A conformal image of the disc, of degree 11 and with twofold symmetry

The region is the image of |z| < 1 under f = z + z³/3 + z⁵/5 + z⁷/7 + z⁹/12 + z¹¹/22. Bound the lowest eigenvalue λ of the continuum −∇² with a hard wall.

Bounds are rounded outwards (lower ones down, upper ones up). Gaps and percentages come from the printed bounds.

Here f′ = 1 + z² + z⁴ + z⁶ + 3z⁸/4 + z¹⁰/2. As (1 − z²)f′ = 1 − z⁸/4 − z¹⁰/4 − z¹²/2 has a positive real part, f is close-to-convex and so one-to-one (Kaplan). Pulled back to the disc, with z = r exp(iθ), the problem is −∇²ψ = λ|f′|²ψ. The area is π(1 + 1/3 + 1/5 + 1/7 + 1/16 + 1/44) ≤ 1.76142π, so with j = 2.4048255…, Faber–Krahn gives λ ≥ j²/1.76142 ≥ 3.283. The trial state 1 − r² gives λ ≤ 1/(1/6 + 1/60 + 1/210 + 1/504 + 1/1760 + 1/6864) ≤ 5.242. The torsion function solves −∇²w₁ = |f′|² term by term:

source | term of w₁ | ∫source×w₁/π
1 | (1 − r²)/4 | 0.160667
r⁴ | (1 − r⁶)/36 | 0.029306
r⁸ | (1 − r¹⁰)/100 | 0.012306
r¹² | (1 − r¹⁴)/196 | 0.006799
9r¹⁶/16 | (1 − r¹⁸)/576 | 0.002431
r²⁰/4 | (1 − r²²)/1936 | 0.000749
2r² × cos 2θ | (r² − r⁴)/6 × cos 2θ | 0.024283
2r⁶ × cos 2θ | (r² − r⁸)/30 × cos 2θ | 0.010422
2r¹⁰ × cos 2θ | (r² − r¹²)/70 × cos 2θ | 0.005832
3r¹⁴/2 × cos 2θ | (r² − r¹⁶)/168 × cos 2θ | 0.002804
3r¹⁸/4 × cos 2θ | (r² − r²⁰)/528 × cos 2θ | 0.000977
2r⁴ × cos 4θ | (r⁴ − r⁶)/10 × cos 4θ | 39/6160
2r⁸ × cos 4θ | (r⁴ − r¹⁰)/42 × cos 4θ | 0.003534
3r¹²/2 × cos 4θ | (r⁴ − r¹⁴)/120 × cos 4θ | 0.001696
r¹⁶ × cos 4θ | (r⁴ − r¹⁸)/308 × cos 4θ | 0.000786
2r⁶ × cos 6θ | (r⁶ − r⁸)/14 × cos 6θ | 0.002141
3r¹⁰/2 × cos 6θ | (r⁶ − r¹²)/72 × cos 6θ | 0.001020
r¹⁴ × cos 6θ | (r⁶ − r¹⁶)/220 × cos 6θ | 0.000470
3r⁸/2 × cos 8θ | (r⁸ − r¹⁰)/24 × cos 8θ | 1/1980
r¹² × cos 8θ | (r⁸ − r¹⁴)/132 × cos 8θ | 0.000232
r¹⁰ × cos 10θ | (r¹⁰ − r¹²)/44 × cos 10θ | 0.000086

The last column adds up to m₁ ≤ 0.27338. The disc with the same torsional rigidity πm₁ has a lower level (Kohler-Jobin), so λ ≥ j²/√(8m₁) ≥ 3.9105. Iterate −∇²wₙ₊₁ = |f′|²wₙ exactly, with mₙ = ∫|f′|²wₙ/π and m₀ = area/π. Then wₙ has the energy m₂ₙ₋₁/m₂ₙ, an upper bound, and the variance m₂ₙ₋₂/m₂ₙ − (m₂ₙ₋₁/m₂ₙ)². From below, Payne–Rayner's (∫ψ)² ≥ (4π/λ)∫ψ² gives λ²ⁿ⁺¹ ≥ 4/m₂ₙ, and Temple can use λ₂ ≥ 6.56, twice Faber–Krahn's bound (Krahn–Szegő).

n | m₂ₙ₋₁ | m₂ₙ | variance | Payne–Rayner | Temple | upper | Temple's gap/upper | time so far
1 | 0.2733789 | 0.05581408 | 7.568 | 4.1537 | 0.344 | 4.8981 | 93% | 6 ms
2 | 0.01178363 | 0.002508237 | 0.181 | 4.3705 | 4.600 | 4.698 | 2.1% | 40 ms
3 | 0.0005353721 | 0.0001143956 | 0.024 | 4.4575 | 4.667 | 4.6801 | 0.28% | 0.1 s

The best mixtures of the first two, three and four iterates put λ in [4.624, 4.687], [4.6741, 4.6766] and [4.676420, 4.676432]. Against the last upper bound, Faber–Krahn is 30% too low, and Kohler-Jobin 16%.